Intermediate Hamiltonians for a charge with two screening lengths

In the continuum in three dimensions, H = −½∇² + V(r) in atomic units, with V(r) = −(4e^(−r) + 10e^(−4r))/r. Bound the lowest level E with ℓ = 0 and with ℓ = 1, by splitting off a solvable Coulomb Hamiltonian H₀ and projecting the rest on N functions. Errors, in brackets, are relative to the binding energy.

Bounds are rounded outwards (lower ones down, upper ones up), and the Sturmians' κ and Z in the safe direction. Errors come from the printed numbers.

Write H = H₀ + W with W > 0. By Cauchy–Schwarz, W ≥ Σ|i⟩(B⁻¹)ᵢⱼ⟨j| for any N functions, where Bᵢⱼ = ⟨i|1/W|j⟩. Bazley takes H₀'s lowest eigenstates, so the levels are bounded below by those of an N×N matrix, but capped at the first level of H₀ that is left out. Ritz's upper bound uses ⟨i|W|j⟩ in place of B⁻¹. Integrals and eigenvalues are enclosed in interval arithmetic, and errors are measured from the middle of a validated node count's interval. The tables give that matrix's lowest eigenvalue, the cap, and the resulting bounds.

For ℓ = 0, −61.523202 < E < −61.523201, and the next level is between −2.8494 and −2.8493. The base potential −14/r leaves W = 2(7 − 2e^(−r) − 5e^(−4r))/r. H₀'s levels begin −98, −24.5 and −98/9, and its first two reduced radial functions are r e^(−14r) and (1 − 7r)r e^(−7r). In the first, ⟨1/W⟩ ≈ 0.0276096, whose inverse 36.2193 replaces ⟨W⟩ = 492597/13456 ≈ 36.6080. For N = 2, with normalized functions, B ≈ [[0.0276096, −0.00201282], [−0.00201282, 0.0450660]] and B⁻¹ ≈ [[36.3376, 1.62298], [1.62298, 22.2622]].
N | matrix's lowest | cap | lower | Ritz | lower, next level
1 | −61.781 | −24.5 | −61.79 (0.43%) | −61.39 (0.22%) | −24.5 (760%)
2 | −61.707 | −98/9 | −61.71 (0.30%) | −61.463 (0.098%) | −10.89 (282%)
3 | −61.691 | −49/8 | −61.70 (0.29%) | −61.475 (0.078%) | −6.13 (115%)
4 | −61.685 | −3.92 | −61.69 (0.27%) | −61.478 (0.073%) | −3.92 (38%)
6 | −61.6802 | −2 | −61.69 (0.27%) | −61.481 (0.069%) | −2.891 (1.5%)

Bound Coulomb states are not complete, but the Sturmians Sₙ, which are r e^(−κr) times Laguerre polynomials orthonormal in the weight 1/r, are. With a base −Z/r, they make H₀ + ½κ² diagonal, with entries κ(n + 1) − Z for n = 0, 1, …. Projecting W on Sₙ/r then proves E ≥ −½κ² if that diagonal plus B⁻¹ is positive, and no omitted entry is negative. Any Z ≥ 14 keeps W positive, and Z is taken about as large as the omitted entries allow. The Ritz column uses its own κ, at which −½κ² is its result. For N = 1, κ = 11.112 and Z = 22.2 give the entries −11.088 and 0.024, and B⁻¹ ≈ 11.08848 lifts the first to 0.00048. For N = 2, κ = 11.09348 and Z = 33 give the entries −21.90652, −10.81304 and 0.28044. Then B ≈ [[0.0454151373, 0.00342894671], [0.00342894671, 0.0420963275]], and the sum [[0.24882595, −1.8046586], [−1.8046586, 13.088999]] has determinant 0.000090.
N | κ | Z | lower | Sturmian Ritz | time
1 | 11.112 | 22.2 | −61.74 (0.35%) | −57.8 (6.1%) | 80 ms
2 | 11.09348 | 33 | −61.5327 (0.015%) | −61.30 (0.36%) | 0.2 s
3 | 11.092671 | 44 | −61.52368 (0.00078%) | −61.508 (0.025%) | 0.4 s
From below, two Sturmians beat the best result with six bound states.

For ℓ = 1, −1.1920 < E < −1.1919. With the base −14/r, H₀'s levels begin −24.5, −98/9 and −49/8, and its first two reduced radial functions are r²e^(−7r) and (1 − 7r/3)r²e^(−14r/3). In the first, ⟨1/W⟩ ≈ 0.0409207, whose inverse 24.4375 replaces ⟨W⟩ = 104845006/4100625 ≈ 25.5681. For N = 2, with normalized functions, B ≈ [[0.0409206943, −0.00753443018], [−0.00753443018, 0.0744959325]] and B⁻¹ ≈ [[24.9012225, 2.51848008], [2.51848008, 13.6782678]].
N | matrix's lowest | cap | lower | Ritz
1 | −0.062 | −98/9 | −10.89 (814%) | 1.07 (190%)
2 | −1.1919138 | −49/8 | −6.13 (414%) | −1.149 (3.6%)
3 | −1.2064 | −3.92 | −3.92 (229%) | −1.165 (2.3%)
4 | −1.2071 | −49/18 | −2.73 (129%) | −1.169 (1.9%)
6 | −1.2072 | −49/32 | −1.54 (29%) | −1.171 (1.8%)
The cap sets the lower bound on E at N = 1, 2, 3, 4 and 6.

With Sturmians, the entries are κ(n + 2) − Z. For N = 1, κ = 4.67 and Z = 14 give the entries −4.66 and 0.01, and B⁻¹ ≈ 8.22586 lifts the first to 3.6. For N = 2, κ = 3.5 and Z = 14 give the entries −7, −3.5 and 0. Then B ≈ [[0.1058572, 0.02285318], [0.02285318, 0.1081559]], and the sum [[2.89821, −2.09148], [−2.09148, 6.18784]] has determinant 14.
N | κ | Z | lower | Sturmian Ritz | time
1 | 4.67 | 14 | −10.91 (815%) | none found | 90 ms
2 | 3.5 | 14 | −6.13 (414%) | none found | 0.2 s
3 | 2.8 | 14 | −3.92 (229%) | none found | 0.4 s
4 | 2.34 | 14 | −2.74 (130%) | none found | 0.5 s
6 | 1.75 | 14 | −1.54 (29%) | none found | 0.9 s
From below, these Sturmians don't beat the best result with six bound states.